Ising model on the breathing kagome lattice, with J₁, J₂, J₃, J₄, J₄′ and J₆

The infinite breathing kagome lattice has sites (0,0), (2,0), (0,2), repeated with periods (5,0) and (0,5), with metric R² = x² + xy + y². Each site has a spin σ = ±1, and H = Σ J σᵢσⱼ, counting each pair once, with couplings labelled by symmetry class.

class | R² | example | pairs per site
1 | 4 | (0,0) to (2,0) | 1
2 | 9 | (−3,0) to (0,0) | 1
3 | 19 | (−3,0) to (0,2) | 2
4 | 25 | (0,0) to (5,0) | 2
4′ | 25 | (0,2) to (5,2) | 1
6 | 49 | (0,−3) to (5,0) | 2

Bound the ground-state energy per site, E₀, for (J₁, J₂, J₃, J₄, J₄′, J₆) = (20, −12, −5, 17, 17, −15), (4, 1, 1, −1, 1, −1) and (3, 2, 1, 1, 1, −1).

With spatial averages C = ⟨σᵢσⱼ⟩, the energy per site is E = J₁C₁ + J₂C₂ + 2J₃C₃ + 2J₄C₄ + J₄′C₄′ + 2J₆C₆. An inequality that holds in every state of a small cluster can be averaged over all the cluster's symmetry images. That makes it a linear constraint on these moments in any configuration, periodic or not. Below, a, b, c, … are the values on a cluster's sites, in order, and brackets give the classes of their pairs. Each step adds a constraint that the last optimum violates, and minimizes E again. The steps were picked from a wider search, with the final certificate known.

For (20, −12, −5, 17, 17, −15), E = 20C₁ − 12C₂ − 10C₃ + 34C₄ + 17C₄′ − 30C₆. Term by term, E ≥ −123 at the moments (C₁, C₂, C₃, C₄, C₄′, C₆) = (−1, 1, 1, −1, −1, 1).
On the equilateral triangle a (0,0), b (5,0), c (0,5) [ab, ac in class 4; bc in 4′], ⟨(a+b+c)²⟩ = 3 + 4C₄ + 2C₄′ ≥ 1, as the sum is odd, so L₁ = 1 + 2C₄ + C₄′ ≥ 0. It was −2 at the last optimum; now linear programming gives E ≥ −89 at (−1, 1, 1, −1, 1, 1).
On the triangle a (2,0), b (0,2), c (5,5) [ab in 1; ac, bc in 6], (a+b−c)² ≥ 1 gives L₂ = 1 + C₁ − 2C₆ ≥ 0. It was −2; now E ≥ −59 at (−1, 1, 1, −1, 1, 0).
On (0,0), (2,0), (0,2) [all pairs in class 1], (a+b+c)² ≥ 1 gives L₃ = 1 + 3C₁ ≥ 0. It was −2; now E ≥ −167/3 at (−1/3, 1, 1, −1, 1, 1/3).
On (0,−3), (0,0), (5,0) [ab in 2; bc in 4; ac in 6], (b+c−a)² ≥ 1 gives L₄ = 1 − C₂ + C₄ − C₆ ≥ 0. It was −4/3; now E ≥ −155/3 at (−1/3, 2/3, 1, 0, −1, 1/3).
On (2,−5), (2,0), (5,0) [bc in 2; ab in 4′; ac in 6], (a+b−c)² ≥ 1 gives L₅ = 1 − C₂ + C₄′ − C₆ ≥ 0. It was −1; now E ≥ −143/3 at (−1/3, 1/3, 1, −1/3, −1/3, 1/3).
On (−3,0), (2,0), (0,5) [bc in 3; ab in 4; ac in 6], (a+b−c)² ≥ 1 gives L₆ = 1 − C₃ + C₄ − C₆ ≥ 0. It was −2/3; now E ≥ −41 at (−1/3, 1/3, 1/3, −1/3, −1/3, 1/3).
On a (2,0), b (5,0), c (0,2), d (0,5), e (5,5) [ac in 1; ab, cd in 2; ad, bc in 3; be, de in 4; bd in 4′; ae, ce in 6], ⟨(b+d+e−a−c)²⟩ = 5 + 2C₁ − 4C₂ − 4C₃ + 4C₄ + 2C₄′ − 4C₆ ≥ 1, so L₇ = 2 + C₁ − 2C₂ − 2C₃ + 2C₄ + C₄′ − 2C₆ ≥ 0. It was −4/3; now E ≥ −103/3 at (−1/3, 1/3, −1/3, −1/3, −1/3, 1/3).
On a (2,0), b (0,2), c (5,2), d (2,5), e (5,5) [ab in 1; cd, ce, de in 2; ac, bd in 3; ad, bc in 4′; ae, be in 6], ⟨(a+b+c+d−e)²⟩ = 5 + 2C₁ − 2C₂ + 4C₃ + 4C₄′ − 4C₆ ≥ 1, so L₈ = 2 + C₁ − C₂ + 2C₃ + 2C₄′ − 2C₆ ≥ 0. It was −2/3; now E ≥ −239/7 at (−1/3, 5/21, −5/21, −3/7, −1/7, 1/3).
On a (−3,0), b (0,0), c (2,0), d (5,0), e (0,2), f (−3,5), g (0,5), add these lines, whose means follow the arrows:
  bc + be + ce → 3C₁
  −fg → −C₂
  ae + de → 2C₃
  ac + bd + bg + cf → 4C₄
  af + dg → 2C₄′
  −(ag + df) → −2C₆
Over 2⁷ states the least sum is −4, so L₉ = 4 + 3C₁ − C₂ + 2C₃ + 4C₄ + 2C₄′ − 2C₆ ≥ 0. It was −8/21; now E ≥ −305/9 at (−1/3, 1/9, −1/9, −5/9, 1/9, 1/3).
The certificate is E + 305/9 = 10L₁ + (26/3)L₂ + (11/9)L₃ + (17/3)L₇ + (2/3)L₉, in which no term is negative. From above, a search of periodic cells suggests σ = −1 only where 2x − y ≡ 0, 3, 8, 13, 19, 20, 24, 25, 29 mod 30 (18-site cell). Per cell 12 of 18, 8 of 18, 20 of 36, 24 of 36, 12 of 18 and 12 of 36 pairs are antiparallel, and the moments are (−1/3, 1/9, −1/9, −1/3, −1/3, 1/3), so E₀ = −305/9.
Relative to the ordering energy (a uniformly random configuration’s energy minus this one’s), 305/9, the gap went 263%, 163%, 74%, 64%, 52%, 41%, 21%, 1.3%, 0.75%, 0, and dropping one constraint reopens it to 23% (L₁), 17% (L₂), 7.2% (L₃), 21% (L₇) or 0.75% (L₉). The simpler choice of σ = −1 only at (5,−3), (−3,0), (0,0), (0,2), (0,5), (2,5), with periods (10,0), (0,10) (12-site cell) has moments (−1/3, −1/3, 1/3, 0, −1, 1/3), so the certificate's nonzero term is L₉ = 4/3, and it lies (2/3)·(4/3) = 8/9 above the lower bound.

For (4, 1, 1, −1, 1, −1), E = 4C₁ + C₂ + 2C₃ − 2C₄ + C₄′ − 2C₆. With L₁ to L₉, E ≥ −7 at (−1/3, −1, −1, 1, 0, 1/3).
On the sites of L₁, (b+c−a)² ≥ 1 gives L₁₀ = 1 − 2C₄ + C₄′ ≥ 0. It was −1; now E ≥ −6 at (−1/3, −1, −1, 1, 1, 1/3).
On (5,0), (0,2), (2,5) [all pairs in class 3], (a+b+c)² ≥ 1 gives L₁₁ = 1 + 3C₃ ≥ 0. It was −2; now E ≥ −14/3 at (−1/3, −1, −1/3, 1, 1, 1/3).
On (0,−3), (−3,0), (0,0) [all pairs in class 2], (a+b+c)² ≥ 1 gives L₁₂ = 1 + 3C₂ ≥ 0. It was −2; now E ≥ −4 at (−1/3, −1/3, −1/3, 1, 1, 1/3).
On the sites of L₇, ⟨(a+b+c+d−e)²⟩ = 5 + 2C₁ + 4C₂ + 4C₃ − 4C₄ + 2C₄′ − 4C₆ ≥ 1, so L₁₃ = 2 + C₁ + 2C₂ + 2C₃ − 2C₄ + C₄′ − 2C₆ ≥ 0. It was −4/3; now E ≥ −10/3 at (−1/3, 1/3, −1/3, 1, 1, 1/3).
On a (0,−3), b (−3,0), c (0,0), d (−5,2), e (0,2) [bd, ce in 1; ab, ac, bc in 2; be, cd in 3; ad, ae in 4; de in 4′], ⟨(b+c+d+e−a)²⟩ = 5 + 4C₁ − 2C₂ + 4C₃ − 4C₄ + 2C₄′ ≥ 1, so L₁₄ = 2 + 2C₁ − C₂ + 2C₃ − 2C₄ + C₄′ ≥ 0. It was −2/3; now E ≥ −28/9 at (−1/3, 1/9, −1/3, 7/9, 1, 1/3).
On a (5,−3), b (2,0), c (5,0), d (0,2), e (5,2), f (−3,5), g (0,5), k (2,5), l (5,5), add:
  bd + ce + gk → 3C₁
  2(bc + dg + ek) → 6C₂
  be + bg + cd + ck + dk + eg → 6C₃
  −2(ad + ae + bf + cl + fk + gl) → −12C₄
  bk + cg + de → 3C₄′
  −2(ag + ak + bl + cf + dl + ef) → −12C₆
Over 2⁹ states the least sum is −10, so L₁₅ = 10 + 3C₁ + 6C₂ + 6C₃ − 12C₄ + 3C₄′ − 12C₆ ≥ 0. It was −8/3, but (−1/3, 1/9, −1/3, 1/3, 1/9, 1/3) still reaches −28/9.
On a (5,−3), b (2,0), c (5,0), d (0,2), e (5,2), f (0,5), g (2,5) [bd, ce, fg in 1; ab, ac, bc, df, eg in 2; be, bf, cd, cg, dg, ef in 3; ad, ae in 4; bg, cf, de in 4′; af, ag in 6], ⟨(b+c+d+e+f+g−a)²⟩ = 7 + 6C₁ + 2C₂ + 12C₃ − 4C₄ + 6C₄′ − 4C₆ ≥ 1, so L₁₆ = 3 + 3C₁ + C₂ + 6C₃ − 2C₄ + 3C₄′ − 2C₆ ≥ 0. It was −8/9; now E ≥ −44/15 at (−1/3, −1/15, −1/3, 3/5, 7/15, 1/15).
The certificate is E + 44/15 = L₃ + (2/15)L₁₅ + (1/5)L₁₆. Take σ = −1 only where x − y ≡ 0, 2, 5, 7, 10, 13, 15, 18, 20, 23, 28, 33, 37, 42, 47 mod 50 (30-site cell). Per cell 20 of 30, 16 of 30, 40 of 60, 16 of 60, 8 of 30 and 24 of 60 pairs are antiparallel, and the moments are (−1/3, −1/15, −1/3, 7/15, 7/15, 1/5), so E₀ = −44/15.
Relative to the ordering energy, 44/15, the gap went 139%, 105%, 59%, 36%, 14%, 6.1%, 6.1%, 0, and dropping one constraint reopens it to 59% (L₃), 6.1% (L₁₅) or 6.1% (L₁₆). The simpler choice of σ = −1 only at (5,−3), (−3,0), (0,0), (0,2), (0,5), (2,5), with periods (10,0), (0,10) (12-site cell) has moments (−1/3, −1/3, 1/3, 0, −1, 1/3), so the certificate's nonzero term is L₁₅ = 2, and it lies (2/15)·2 = 4/15 above the lower bound.

For (3, 2, 1, 1, 1, −1), E = 3C₁ + 2C₂ + 2C₃ + 2C₄ + C₄′ − 2C₆. With L₁ to L₁₆, E ≥ −4 at (−1/3, −1/3, −1/3, −1, 1, 1/3).
On the sites of L₁₄, ⟨(a+b+c+d+e)²⟩ = 5 + 4C₁ + 6C₂ + 4C₃ + 4C₄ + 2C₄′ ≥ 1, so L₁₇ = 2 + 2C₁ + 3C₂ + 2C₃ + 2C₄ + C₄′ ≥ 0. It was −4/3; now E ≥ −64/21 at (−1/3, 1/21, −1/3, −13/21, 3/7, 1/3).
On a (0,−3), b (−3,0), c (0,0), d (2,0), e (0,2) [cd, ce, de in 1; ab, ac, bc in 2; ad, be in 3; ae, bd in 4], ⟨(a+b+c+d+e)²⟩ = 5 + 6C₁ + 6C₂ + 4C₃ + 4C₄ ≥ 1, so L₁₈ = 2 + 3C₁ + 3C₂ + 2C₃ + 2C₄ ≥ 0. It was −16/21; now E ≥ −3 at (−1/3, 0, −1/6, −1/3, −1/3, 1/3).
On a (−3,−5), b (0,−5), c (2,−5), d (5,−5), e (−5,−3), f (0,−3), g (5,−3), k (−5,0), l (−3,0), m (0,0), o (2,0), p (−5,2), r (0,2), s (−5,5), t (−3,5), add:
  6(bf + cf + kl + lp + mo + mr) + 4(bc + kp + or) + ae + dg + st → 51C₁
  7(fl + fm + lm) + 3(ab + cd + ek + go + ps + rt) → 39C₂
  5(bl + cm + fk + fo + lr + mp) + 3(af + df + el + gm + ls + mt) + ak + be + cg + do + pt + rs → 54C₃
  4(bm + cl + fp + fr + km + lo) + 3(ac + bd + ep + gr + ks + ot) → 42C₄
  3(al + bk + co + dm + ef + fg + lt + ms + pr) → 27C₄′
  −(am + dl + em + fs + ft + gl) → −6C₆
  bo + bp + ck + cr + kr + op − (ap + bg + ce + dr + kt + os) → 0, in a further class 5, with R² = 39
Over 2¹⁵ states the least sum is −45, so L₁₉ = 15 + 17C₁ + 13C₂ + 18C₃ + 14C₄ + 9C₄′ − 2C₆ ≥ 0. It was −2; now E ≥ −20/7 at (−1/3, −1/7, 1/21, −1/3, −1/3, 1/3).
On a (2,−5), b (5,−5), c (0,−3), d (5,−3), e (−3,0), f (0,0), g (2,0), k (5,0), l (−5,2), m (0,2), o (5,2), p (−5,5), r (−3,5), s (0,5), t (2,5), add:
  6(fg + fm + gm) + ac + bd + el + ko + pr + st → 24C₁
  2(ce + cf + dg + dk + ef + gk + mr + ms + rs) → 18C₂
  3(cg + df + em + fr + gs + km) → 18C₃
  4(cm + dm + eg + fk + fs + gr) + ae + bk + cl + do + ps + rt → 30C₄
  2(cd + er + ks) + ag + bf + fp + gt + lm + mo → 12C₄′
  −(ak + be + cp + dt + ls + or) → −6C₆
Over 2¹⁵ states the least sum is −24, so L₂₀ = 4 + 4C₁ + 3C₂ + 3C₃ + 5C₄ + 2C₄′ − C₆ ≥ 0. It was −2/7; now E ≥ −48/17 at (−1/3, −3/17, −1/51, −11/51, −1/3, 1/3).
The certificate is E + 48/17 = (15/17)L₂ + (4/17)L₁₇ + (1/17)L₁₈ + (1/17)L₁₉ + (2/17)L₂₀. Take σ = −1 only where 2x − y ≡ 0, 3, 8, 14, 15, 19, 20, 28, 33, 34, 35, 38, 44, 45, 53, 54 mod 55 (33-site cell). Per cell 20 of 33, 20 of 33, 36 of 66, 40 of 66, 22 of 33 and 20 of 66 pairs are antiparallel, and the moments are (−7/33, −7/33, −1/11, −7/33, −1/3, 13/33), so −48/17 ≤ E₀ ≤ −92/33. The gap, (1/17)·(4/33) + (1/17)·(8/33) + (2/17)·(4/33) = 20/561, comes from L₁₈ = 4/33, L₁₉ = 8/33 and L₂₀ = 4/33. The search did not close it.
Relative to the ordering energy, 92/33, the gap went 43%, 9.3%, 7.6%, 2.5%, 1.3%, and dropping one constraint widens it to 28% (L₂), 3.0% (L₁₇), 3.0% (L₁₈), 2.5% (L₁₉) or 2.5% (L₂₀). The simpler choice of σ = −1 only at (5,−3), (−3,0), (0,0), (0,2), (0,5), (2,5), with periods (10,0), (0,10) (12-site cell) has moments (−1/3, −1/3, 1/3, 0, −1, 1/3), so the certificate's nonzero terms are L₁₈ = 2/3, L₁₉ = 4/3 and L₂₀ = 1/3, and it lies (1/17)·(2/3) + (1/17)·(4/3) + (2/17)·(1/3) = 8/51 above the lower bound.

The searches whose results were kept took 3 s.